Lower bounds from spin-reflection positivity for a 15-site piece of the square lattice in the attractive Hubbard model

The sites, with one orbital each, lie on a square grid:

     1   2   3
 4   5   6   7   8
 9  10      11  12  13
                14  15

The 19 nearest-neighbour bonds are 1–2–3, 4–5–6–7–8, 9–10, 11–12–13, 14–15, 1–5, 2–6, 3–7, 4–9, 5–10, 7–11, 8–12, 12–14 and 13–15. The Hamiltonian is H = −Σ tᵢⱼhᵢⱼ + U Σ nᵢ↑nᵢ↓, where hᵢⱼ = Σσ (c†ᵢσ cⱼσ + h.c.) hops along a bond. The hopping tᵢⱼ is 0.5 on 2–6, and 1 on the other bonds, with U = −4.

E(N) is the lowest energy of this finite lattice model with N electrons. We certify E(6) and its even neighbours.

Bounds are rounded outwards (lower ones down, upper ones up), unless marked ≈. Differences and percentages come from the printed numbers, and errors marked < are rounded up.

Every multiplet of 6 electrons has a state with three of each spin. Its amplitudes form a 455×455 matrix W, indexed by the up and down occupations a and b. H acts as L(W) = TW + WT + D∘W, where T is the one-body operator for three spinless fermions, ∘ multiplies entries and D(a, b) = −4a·b. So D is minus a Gram matrix.

Replacing a Hermitian W by |W| can't raise that term and changes no other, so some lowest state has W₀ ⪰ 0 (Lieb). If W ≻ 0 and L(W) ⪰ eW, then E(6) tr(W₀W) = tr(W₀L(W)) ≥ e tr(W₀W). This matrix form of Barta's bound needs only 455×455 factorizations for 207,025 amplitudes. The one-electron levels are ±2.681, ±2.350, ±1.826, ±1.266, ±0.613, ±0.475 and 0 (three times). W = 1 has L(W) = 2T − 12, so the lowest three give e ≈ 2×(−6.857) − 12 = −25.714. The best determinant found gives −17.63076 and a converged Lanczos vector −18.63695. Errors below are measured from the latter, as shares of the correlation energy between the two, 1.00619.

The matrix exp(−βT) is a number-projected BCS state, and multiplying its entries by exp(−gD), a Gutzwiller factor, keeps it positive. With tr W² = 1 and δ = 10⁻⁷ added to the diagonal, the largest e and the Rayleigh quotient bracket E(6) (a dash is below −100):

β | g = 0 | g = 0.05 | g = 0.1 | g = 0.2 | g = 0.3
0.3 | [−20.6, −16.7] | [−21.2, −16.3] | [−21.7, −15.8] | [−22.7, −14.8] | [−23.5, −14.0]
0.5 | [−40, −17.5] | [−20.1, −17.5] | [−20.2, −17.1] | [−21.3, −16.1] | [−22.4, −15.0]
0.7 | [−99, −17.6] | [−30, −17.90] | [−19.50, −17.85] | [−20.5, −17.0] | [−21.6, −15.9]
1.5 | [–, −16.9] | [−52, −17.68] | [−28.0, −18.17] | [−20.7, −18.25] | [−20.6, −17.3]
3 | [–, −16.5] | [−64, −17.2] | [−38, −17.87] | [−27.8, −18.26] | [−24.7, −17.66]
10 | [–, −16.4] | [–, −17.1] | [–, −17.74] | [–, −18.16] | [–, −17.6]

The best lower bound here, at β = 0.7 and g = 0.1, errs by 86%, and the best upper bound, at β = 3 and g = 0.2, by 37%. The latter state's own lower bound is worse than that of W = 1. Lanczos vectors grown from W = 1 needn't be positive, so δ is tuned for their lower bounds.

steps | least eigenvalue of W | δ | E(6) ≥ | error | E(6) ≤ | error
4 | −0.03 | 0.1 | −21.28 | 263% | −17.409 | 122%
8 | −0.01 | 0.1 | −20.68 | 203% | −18.414 | 22%
12 | −0.01 | 0.1 | −21.96 | 330% | −18.601 | 3.6%
16 | −0.002 | 0.03 | −22.14 | 348% | −18.6328 | 0.41%
24 | −8×10⁻⁵ | 0.001 | −20.53 | 188% | −18.63683 | 0.012%
32 | −10⁻⁶ | 10⁻⁴ | −19.41 | 77% | −18.63695 | <0.0010%

After 92 Lanczos steps, W's eigenvalues begin 0.803, 0.247, 0.217, 0.204 and 0.184. With δ = 10⁻⁹ it proves −18.63697 ≤ E(6) ≤ −18.63695, in 1.9 s. Other sectors go the same way.

N | size of W | free electrons | E(N) ≥ | E(N) ≤ | E(N) − E(N − 2)
2 | 15 | −5.362 | −6.5422 | −6.5421 | –
4 | 105 | −10.062 | −12.8505 | −12.8504 | [−6.3084, −6.3082]
6 | 455 | −13.714 | −18.6370 | −18.6369 | [−5.7866, −5.7864]
8 | 1365 | −16.246 | −23.7556 | −23.7555 | [−5.1187, −5.1185]

So at N = 6 the next pair costs 0.6677 to 0.6681 more than the last, against 1.120 for free electrons.